Which solvable potential comes closest to a Song–Lin-type potential for bottom–charm mesons?

In the continuum in three dimensions, H = −0.4∇² + V(r), in GeV and GeV⁻¹, for a reduced mass of 1.25, with V(r) = −0.6/√r + 0.5√r. With n radial nodes, bound the levels (n = 0, ℓ = 1), (n = 1, ℓ = 0), (n = 0, ℓ = 2) and (n = 1, ℓ = 1) by pointwise comparison with solvable potentials. Errors, in brackets, are relative to the kinetic energy.

Bounds are rounded outwards (lower ones down, upper ones up). Errors and the gap come from the printed numbers.

Let U be V plus the centrifugal term. If U − W ≥ c everywhere, min–max puts each level above c plus W's level, and U − W ≤ c puts it below. Each c is proved in interval arithmetic, for rounded parameters. Only some of the forms tried are listed. On each side the last is the best, leaving aside any that barely improves on a simpler one. Errors are measured from the middle of the node count's interval.

For n = 0, ℓ = 1, U = −0.6/√r + 0.5√r + 0.8/r², and a validated node count gives 0.73172 < E < 0.73173, with a kinetic energy near 0.299.
- The Coulomb form, W = 0.4[s(s − 1)/r² − b/r], has the level 0.4[−b²/(2n + 2s)²]. With s = 2 and b = 3.4: W = 0.8/r² − 1.36/r and U − W ≥ 0.9538, tightest at r ≈ 2.3. Adding 0.4[−(3.4/4)²] ≈ −0.2890 gives E ≥ 0.664 (23%).
- The Pöschl–Teller form, W = 0.4[α²s(s − 1)/sinh²(αr) − α²b(b + 1) sech²(αr)], has the level 0.4[−α²(b − s − 2n)²] if b > s + 2n. With α = 0.29, s = 1.72 and b = 4.7: W = 0.041659776/sinh²(0.29r) − 0.9012156 sech²(0.29r) and U − W ≥ 1.02089, tightest at r ≈ 1.4 and 3.5. Adding 0.4[−(0.29·2.98)²] ≈ −0.29874 gives E ≥ 0.7221 (3.2%).
- From below, the search found no gain from moving s away from 2 in the Coulomb form.
- The oscillator form, W = 0.4[s(s − 1)/r² + b²r²], has the level 0.4[b(4n + 2s + 1)]. With s = 2 and b = 0.298: W = 0.8/r² + 0.0355216r² and U − W ≤ 0.2005, tightest at r ≈ 2.9. Adding 0.4[0.298·5] ≈ 0.5960 gives E ≤ 0.797 (22%).
- The trigonometric Rosen–Morse form, W = 0.4[s(s − 1)α²/sin²(αr) − bα cot(αr)], has the level 0.4[−b²/(2n + 2s)² + α²(n + s)²] inside a wall at π/α. With α = 0.33, s = 2.44 and b = 3.74: W = 0.153052416/sin²(0.33r) − 0.49368 cot(0.33r) and U − W ≤ 0.71512, tightest at r ≈ 1.5 and 3.6. Adding 0.4[0.8052² − (3.74/4.88)²] ≈ 0.02440 gives E ≤ 0.7396 (2.6%).
- From above, the search found no gain from moving s away from 2 in the oscillator form.
The gap is 5.9%. This is how far the two best curves lie from U:
r | 1 | 1.7 | 2.6 | 3.8 | 5.1
probability inside r | 2% | 15% | 48% | 85% | 98%
Pöschl–Teller, below | 0.0269 | 0.0028 | 0.0057 | 0.0008 | 0.0329
trigonometric Rosen–Morse, above | 0.0314 | 0.0016 | 0.0033 | 0.0005 | 0.0315

For n = 1, ℓ = 0, U = −0.6/√r + 0.5√r, and a validated node count gives 0.8645 < E < 0.8646, with a kinetic energy near 0.320.
- Coulomb, with s = 1 and b = 3.41: W = −1.364/r and U − W ≥ 0.9555, tightest at r ≈ 2.4. Adding 0.4[−(3.41/4)²] ≈ −0.2907 gives E ≥ 0.664 (63%).
- Pöschl–Teller, with α = 0.36, s = 0.8 and b = 4.4: W = −0.0082944/sinh²(0.36r) − 1.2317184 sech²(0.36r) and U − W ≥ 0.95, tightest at r ≈ 0.49 and 4.0. Adding 0.4[−(0.36·1.6)²] ≈ −0.1327 gives E ≥ 0.817 (15%).
- Oscillator, with s = 1 and b = 0.232: W = 0.0215296r² and U − W ≤ 0.3562, tightest at r ≈ 3.9. Adding 0.4[0.232·7] ≈ 0.6496 gives E ≤ 1.006 (44%).
- Trigonometric Rosen–Morse, with α = 0.37, s = 1.42 and b = 2.69: W = 0.032658864/sin²(0.37r) − 0.39812 cot(0.37r) and U − W ≤ 0.7073, tightest at r ≈ 0.66 and 4.5. Adding 0.4[0.8954² − (2.69/4.84)²] ≈ 0.1971 gives E ≤ 0.905 (13%).

For n = 0, ℓ = 2, U = −0.6/√r + 0.5√r + 2.4/r², and a validated node count gives 0.95897 < E < 0.95898, with a kinetic energy near 0.320.
- Coulomb, with s = 3 and b = 5.27: W = 2.4/r² − 2.108/r and U − W ≥ 1.2165, tightest at r ≈ 3.4. Adding 0.4[−(5.27/6)²] ≈ −0.3086 gives E ≥ 0.907 (16%).
- Pöschl–Teller, with α = 0.2, s = 2.61 and b = 7.23: W = 0.0672336/sinh²(0.2r) − 0.9520464 sech²(0.2r) and U − W ≥ 1.296, tightest at r ≈ 2.4 and 4.6. Adding 0.4[−(0.2·4.62)²] ≈ −0.34151 gives E ≥ 0.9544 (1.4%).
- Oscillator, with s = 3 and b = 0.231: W = 2.4/r² + 0.0213444r² and U − W ≤ 0.359, tightest at r ≈ 3.9. Adding 0.4[0.231·7] ≈ 0.6468 gives E ≤ 1.006 (15%).
- Trigonometric Rosen–Morse, with α = 0.23, s = 3.69 and b = 6.04: W = 0.210036276/sin²(0.23r) − 0.55568 cot(0.23r) and U − W ≤ 0.94245, tightest at r ≈ 2.4 and 4.8. Adding 0.4[0.8487² − (6.04/7.38)²] ≈ 0.02019 gives E ≤ 0.9627 (1.2%).

For n = 1, ℓ = 1, U = −0.6/√r + 0.5√r + 0.8/r², and a validated node count gives 1.0606 < E < 1.0607, with a kinetic energy near 0.337.
- Coulomb, with s = 2 and b = 5.32: W = 0.8/r² − 2.128/r and U − W ≥ 1.2224, tightest at r ≈ 3.4. Adding 0.4[−(5.32/6)²] ≈ −0.3145 gives E ≥ 0.907 (46%).
- Pöschl–Teller, with α = 0.21, s = 1.64 and b = 7.42: W = 0.018514944/sinh²(0.21r) − 1.102083696 sech²(0.21r) and U − W ≥ 1.2962, tightest at r ≈ 1.4 and 5.5. Adding 0.4[−(0.21·3.78)²] ≈ −0.2520 gives E ≥ 1.044 (4.9%).
- Oscillator, with s = 2 and b = 0.193: W = 0.8/r² + 0.0148996r² and U − W ≤ 0.4783, tightest at r ≈ 4.8. Adding 0.4[0.193·9] ≈ 0.6948 gives E ≤ 1.174 (34%).
- Trigonometric Rosen–Morse, with α = 0.25, s = 2.65 and b = 4.98: W = 0.1093125/sin²(0.25r) − 0.498 cot(0.25r) and U − W ≤ 0.9286, tightest at r ≈ 1.5 and 5.6. Adding 0.4[0.9125² − (4.98/7.3)²] ≈ 0.1469 gives E ≤ 1.076 (4.6%).

By these comparisons, the step from (n = 0, ℓ = 1) up to (n = 1, ℓ = 0) is between 0.07 and 0.19, which proves their order.